Free energy of the Ising ferromagnet on the checkerboard lattice with two types of bond

The infinite checkerboard lattice has sites A and B in each cell (x,y). With a bare letter meaning cell 0, the bonds of type 1 are the translates of A–B, A–B(1,0), A–B(0,−1) and A–B(1,−1); those of type 2 are the translates of A–A(1,0) and B–B(0,1). Each site has a spin + or −, and δᵢⱼ is 1 for equal spins and 0 otherwise. The Boltzmann weight has a factor (5/4)^δᵢⱼ for each bond of type 1 and 4^δᵢⱼ for each bond of type 2. Up to a shift of the energy's zero, that is H = −ΣJσᵢσⱼ with βJ₁ = 0.112 and βJ₂ = 0.693. Z sums these weights on a box of N sites with free boundaries. Bound p = lim (ln Z)/N, which is −βf per site.

Bounds are rounded outwards (lower ones down, upper ones up). Gaps and percentages come from the printed numbers.

Give the states +, − independent probabilities (27/28, 1/28) on every site. By Gibbs–Bogoliubov, p is at least any state's entropy plus its mean log weight, here 0.1541 + (365/196) ln(5/4) + 0.9311 ln 4, so p ≥ 1.8604.

Order the sites by y, then x, then letter, and write the weight as a product of one factor W per site, which depends on that site and on a few earlier ones, its shield. Summing over the last site turns its W into a number R(shield), and so on backwards, so each site multiplies Z by between min R and max R. Moving a positive factor from some sites in one W to their translates in another leaves p unchanged, and can make R more even. Each site is numbered 0, and its shield 1, 2, … is the first k of its list.
A: A(−1,0), B(1,−1), B(0,−1), B(2,−1), B(3,−1), B(4,−1), B(−1,0), B(5,−1), B(−2,0), B(6,−1), B(−3,0), B(7,−1)
B: A, A(−1,0), B(0,−1), B(−1,0), B(−2,0), B(1,−1), B(2,−1), B(−3,0), B(3,−1), B(−4,0), B(4,−1), B(−5,0)
Shield states are listed up to reversing all spins.

With nothing moved, only the sites that interact with site 0 matter.
A: W = (5/4)^(δ₀₂ + δ₀₃) · 4^δ₀₁, so R(+++) = 25/4 + 1 = 29/4, R(++−) = R(+−+) = 5 + 5/4 = 25/4, R(+−−) = 4 + 25/16 = 89/16.
B: W = (5/4)^(δ₀₁ + δ₀₂) · 4^δ₀₃, so R(+++) = 25/4 + 1 = 29/4, R(++−) = 25/16 + 4 = 89/16, R(+−+) = R(+−−) = 5 + 5/4 = 25/4.
Hence 89/16 × 89/16 ≤ e^(2p) ≤ 29/4 × 29/4, and 1.716 ≤ p ≤ 1.982.

At k = 3, move factors from 1,3 of A to 0,2 of A; 1,3 of B to 0,3 of A and 2,3 of B to 0,2 of A.
A: W = (5/4)^(δ₀₂ + δ₀₃) · 4^δ₀₁ · (7/6)^(δ₀₂ − δ₁₃) · (8/7)^(δ₀₂ + δ₀₃), so R(+++) = 400/49 + 6/7 = 442/49, R(++−) = 20/3 + 10/7 = 170/21, R(+−+) = 240/49 + 10/7 = 310/49, R(+−−) = 4 + 50/21 = 134/21.
B: W = (5/4)^(δ₀₁ + δ₀₂) · 4^δ₀₃ · (7/8)^(δ₁₃ + δ₂₃), so R(+++) = 1225/256 + 49/64 = 1421/256, R(++−) = 25/16 + 4 = 89/16, R(+−+) = R(+−−) = 35/8 + 35/32 = 175/32.
Hence 310/49 × 175/32 ≤ e^(2p) ≤ 442/49 × 89/16, and 1.771 ≤ p ≤ 1.958.

At k = 4, move factors from 1,2 of A to 0,4 of A; 1,3 of A to 0,2 of A; 2,3 of A to 0,4 of B; 1,3 of B to 0,3 of A and 2,3 of B to 0,2 of A.
A: W = (5/4)^(δ₀₂ + δ₀₃) · 4^δ₀₁ · (9/7)^(δ₀₄ − δ₁₂) · (6/5)^(δ₀₂ − δ₁₃) · (12/13)^δ₂₃ · (8/7)^(δ₀₂ + δ₀₃), so R(++++) = 7.5353 + 0.5983 ≈ 8.134, R(+++−) = 6.630, R(++−+) = 7.968, R(++−−) = 6.762, R(+−++) = 7.551, R(+−+−) = 4.762 + 1.837 = 6.599, R(+−−+) = 7.008, R(+−−−) = 6.599.
B: W = (5/4)^(δ₀₁ + δ₀₂) · 4^δ₀₃ · (13/12)^δ₀₄ · (7/8)^(δ₁₃ + δ₂₃), so R(++++) = 5.184 + 0.766 = 5.950, R(+++−) = 4.7852 + 0.8294 ≈ 5.615, R(++−+) = 1.693 + 4.000 = 5.693, R(++−−) = 1.563 + 4.333 = 5.896, R(+−++) = R(+−−−) = 4.7396 + 1.0938 ≈ 5.833, R(+−+−) = R(+−−+) = 4.375 + 1.185 = 5.560.
Hence, rounding outwards, 6.598 × 5.559 ≤ e^(2p) ≤ 8.134 × 5.950, and 1.801 ≤ p ≤ 1.940.

Next, arbitrary moved factors are optimized for each side separately, the lower one by a local search, which tries breaking the symmetry only up to k = 10. The upper bound is then the Markov entropy decomposition, which replaces the entropy per site by that of a site given its shield. Gaps are relative to Δ = p − 1.6094, the gain over uniformly random states, which is 0.273 at the midpoint of the best bounds.
k | shield states | p ≥ | p ≤ | gap/Δ | time
3 | 8 | 1.877 | 1.951 | 27% | 0.2 s
4 | 16 | 1.878 | 1.924 | 17% | 0.2 s
5 | 32 | 1.879 | 1.916 | 14% | 0.2 s
6 | 64 | 1.879 | 1.900 | 7.7% | 0.3 s
8 | 256 | 1.879 | 1.892 | 4.8% | 0.7 s
10 | 1,024 | 1.8798 | 1.8872 | 2.7% | 5 s
12 | 4,096 | 1.8798 | 1.8849 | 1.9% | 19 s

Adding B(4,−1) for A and B(1,−1) for B at k = 6 divides the gap by 1.8, while adding B(3,−1) for A and B(−2,0) for B at k = 5 removes 20% of it. The table's best lower bound uses factors that break the symmetry as the product state does. The symmetric ones found give only 1.863. The Bethe approximation, 1.8780, lies 0.66% of Δ below the best lower bound. At k = 8, the upper bound is 1.982 with nothing moved, no better with one-site factors, 1.895 with pairs, no better with triples and 1.892 with four-site factors, as with all factors.

The local distribution that attains the k = 12 upper bound has, uncertified, ⟨δᵢⱼ⟩ = 0.795 on type 1 and ⟨δᵢⱼ⟩ = 0.877 on type 2, against 0.931 and 0.931 in the product state. With the weight 4^(δᵢⱼ) changed to w^(δᵢⱼ), the bounds on p are these.
w | product state ≥ | k = 8 ≥ | k = 8 ≤
5/3 | 1.171 | 1.2230 | 1.2248
5/2 | 1.442 | 1.4984 | 1.5081
3 | 1.597 | 1.635 | 1.650
4 | 1.860 | 1.879 | 1.892
5 | 2.073 | 2.0842 | 2.0919
6 | 2.249 | 2.2576 | 2.2622
10 | 2.752 | 2.75586 | 2.75675